A donor and its image at an impenetrable interface

Let r₁ and r₂ be the distances from z = −0.25 and z = 0.25 on the axis. An electron is kept to z > 0, with ψ = 0 on the boundary and H = −½∇² + 0.25/r₁ − 1/r₂ (its own image is neglected), in effective atomic units. Enclose E, the lowest level that is even in y, in the continuum (y, z) plane.

Bounds are rounded outwards (lower ones down, upper ones up), as are the least and greatest ratios before they are added. Gaps come from the printed numbers.

Removing the wall and the repulsion gives E ≥ −2.

With ξ, η = (r₁ ± r₂)/0.5 and ψ = f(ξ)g(η), 2r₁r₂(H − ε)ψ/ψ = α(ξ) + β(η), where
  αf = (1 − ξ²)f″ − ξf′ − (0.125εξ² + 0.375ξ)f,
  βg = (η² − 1)g″ + ηg′ + (0.125εη² − 0.625η)g.
For positive f and g that vanish at the wall, min α + min β ≥ 0 proves E ≥ ε, and max α + max β ≤ 0 proves E ≤ ε, since (H − ε)ψ/ψ then has one sign (Barta). Write ε = −p²/0.125. Put t = (ξ − 1)/(ξ + 1) in f and η = 1 − t in g, with derivatives in t from now on. The form f = e^(−pξ)(ξ + 1)^σ u(t), with σ = 0.1875/p − 0.5, keeps α bounded. When a quotient's numerator and denominator are expanded in t^j(1 − t)^(n − j), it is a weighted mean of the ratios of their coefficients.

At p = 0.181:
  65522αu = −(65522t − 131044t² + 65522t³)u″ − (32761 − 108253.928t + 28055t²)u′ − (28121.701758 + 1261t)u,
  u = 55 + t,
  α = (−1579454.59669 + 10777.226242t − 29316t²)/[65522(55 + t)],
  with ratios −1579454.59669/3603710 ≈ −0.43829, −3148131.967138/7272942 ≈ −0.43286, −1597993.370448/3669232 ≈ −0.43551.
  βg = −(2t − t²)g″ − (1 − t)g′ − (0.657761 − 0.690522t + 0.032761t²)g, and a finite β needs g″(1) = 0,
  g = (1 − t)(103 − 10t + 2t² + 3t³ − 2t⁴ + t⁵) = 103 − 113t + 12t² + t³ − 5t⁴ + 3t⁵ − t⁶,
  β = (45.250617 + 5.701376t − 50.595125t² + 109.735371t³ − 101.678434t⁴ + 33.862912t⁵ + 0.756044t⁶ − 0.032761t⁷)/(103 − 10t + 2t² + 3t³ − 2t⁴ + t⁵),
  with ratios 45.250617/103 ≈ 0.43933, 322.455695/711 ≈ 0.45352, 933.876088/2105 ≈ 0.44365, 1526.051981/3468 ≈ 0.44004, 1529.110915/3435 ≈ 0.44516, 917.072183/2046 ≈ 0.44823, 300.375/679 ≈ 0.44238, 43/97 ≈ 0.44330.
Since −0.4383 + 0.4393 > 0, E ≥ −0.26209.

At p = 0.178:
  15842αu = −(15842t − 31684t² + 15842t³)u″ − (7921 − 25430.504t + 6230t²)u′ − (7002.186072 + 467.875t)u,
  u = 41 + t,
  α = (−295010.628952 − 754.557072t − 6697.875t²)/[15842(41 + t)],
  with ratios −295010.628952/649522 ≈ −0.45420, −590775.814976/1314886 ≈ −0.44930, −302463.061024/665364 ≈ −0.45458.
  βg = −(2t − t²)g″ − (1 − t)g′ − (0.656684 − 0.688368t + 0.031684t²)g,
  g = (1 − t)(67 − 7t + 3t² − 2t³ + 4t⁴ − 3t⁵ + t⁶) = 67 − 74t + 10t² − 5t³ + 6t⁴ − 7t⁵ + 4t⁶ − t⁷,
  β = (30.002172 − 9.282556t + 46.088544t² − 154.39974t³ + 248.901476t⁴ − 181.213108t⁵ + 46.151476t⁶ + 0.78342t⁷ − 0.031684t⁸)/(67 − 7t + 3t² − 2t³ + 4t⁴ − 3t⁵ + t⁶),
  with ratios 30.002172/67 ≈ 0.44779, 230.73482/529 ≈ 0.43617, 821.171468/1830 ≈ 0.44873, 1607.31948/3621 ≈ 0.44389, 1943.493516/4484 ≈ 0.43343, 1547.398448/3560 ≈ 0.43466, 788.378908/1770 ≈ 0.44541, 224.625/504 ≈ 0.44568, 27/63 ≈ 0.42857.
Since −0.4492 + 0.4488 < 0, E ≤ −0.25347.

Polynomials fitted to flatten α and β do better, and are checked exactly. Numerical solutions guide the fits and each ε. The ranges are taken at ε ≈ E, and gaps are relative to the free level's binding 2 for charge 1.
degree | range of α | range of β | lower | upper | relative gap | seconds
2 | 4.6e-4 | 0.66 | −0.36 | −0.04 | 0.16 | 0.1
3 | 1.3e-4 | 0.16 | −0.308 | −0.211 | 0.049 | 0.1
4 | 4.0e-5 | 0.033 | −0.269 | −0.248 | 0.011 | 0.1
6 | 4.9e-6 | 0.0012 | −0.25838 | −0.25769 | 3.5e-4 | 0.09
8 | 7.4e-7 | 4.1e-5 | −0.258059 | −0.258035 | 1.2e-5 | 0.1
11 | 5.7e-8 | 2.4e-7 | −0.25804708 | −0.25804690 | 9.0e-8 | 0.1
α and β approach the separation constants −0.4437 and 0.4437 (uncertified).

Varying the nucleus's z:
nucleus's z | lower | upper
0.175 | −0.1816 | −0.1815
0.225 | −0.2247 | −0.2246
0.25 | −0.2581 | −0.2580
0.35 | −0.5049 | −0.5048